Proving the ground-state spin of a dimer of face-sharing t₂g ions with 10 electrons as the crystal field varies

The cluster has six orbitals and 10 electrons, with model parameters in eV:
- ion A: orbitals a, e and e′ at ε = 0, with e and e′ raised by 0.5; U = 2.5, J = 0.5
- ion B: orbitals a, e and e′ at ε = −1, with e and e′ raised by 0.5; U = 2.5, J = 0.5
Each atom has Σ εᵢnᵢ + U Σ nᵢ↑nᵢ↓, plus Kanamori's (U − 5J/2)nᵢnⱼ − 2J Sᵢ·Sⱼ + J(c†ᵢ↑c†ᵢ↓cⱼ↓cⱼ↑ + h.c.) for each pair of its orbitals. The hopping −t Σσ (c†ᵢσ cⱼσ + h.c.) has t = 0.8 for A(a)–B(a); t = −0.2 for A(e)–B(e) and A(e′)–B(e′).

Let H(λ) be this Hamiltonian with λ eV added to the levels of A(e′) and B(e′). E(S) is the finite model's lowest energy with 10 electrons and total spin S. Which spin is lowest at each point of 0 ≤ λ ≤ 1?

Lower bounds are rounded down (after a tiny safety margin that can shift even round values), intervals where the spin is proved are rounded inwards, and those that contain a crossing outwards. Percentages come from the printed intervals.

Values on a grid prove nothing in between, but each E is a minimum of functions linear in λ, and so is concave. It therefore lies above the chord through any two lower bounds, between their points, and below the straight line ⟨H(λ)⟩ of any one trial state, whose slope is that state's occupation of the raised orbitals. The lower bounds below come from verified Cholesky factorizations (the numbers of multiplets are 21 for S = 0 and 15 for S = 1; 0.09 s in all), and the lines from the lowest state at each point, rounded upwards.

λ | E(0) ≥ | line above E(0) | E(1) ≥ | line above E(1)
0 | 27.9013 | 27.9014 + 3.0001λ | 27.6411 | 27.6412 + 3.0001λ
0.277 | 28.4727 | 27.9159 + 2.0107λ | 28.4721 | 27.6412 + 3.0001λ
0.3 | 28.5190 | 27.9161 + 2.0098λ | 28.5411 | 27.6412 + 3.0001λ
0.5 | 28.9204 | 27.9178 + 2.0056λ | 28.9999 | 28.0001 + 2.0001λ
1 | 29.9222 | 27.9199 + 2.0025λ | 29.9999 | 28.0001 + 2.0001λ

The lines above E(0) from λ = 0.5 and 1 meet at λ ≈ 0.6774, at a height of 29.2764. The rival chord, under E(1), is at 29.3547 there and clears both ends too, so S = 0 on that whole interval. The points were chosen one at a time, each near the middle of a long stretch that was still open. Using every interval's chords and the lines from its two ends, they decide this much:

point added | proved | share of the range left open
0 and 1 | S = 1 on (0, 0.26); S = 0 on (0.79, 1) | 53%
0.5 | S = 1 on (0, 0.27); S = 0 on (0.39, 1) | 12%
0.3 | S = 1 on (0, 0.2763); S = 0 on (0.2778, 1) | 0.15%
0.277 | S = 1 on (0, 0.27747); S = 0 on (0.27773, 1) | 0.026%

The triplet and the singlet cross somewhere in 0.27747 ≤ λ ≤ 0.27773. At λ = 0.277 their lines' slopes are 3.0001 and 2.0107, so raising λ favours the singlet.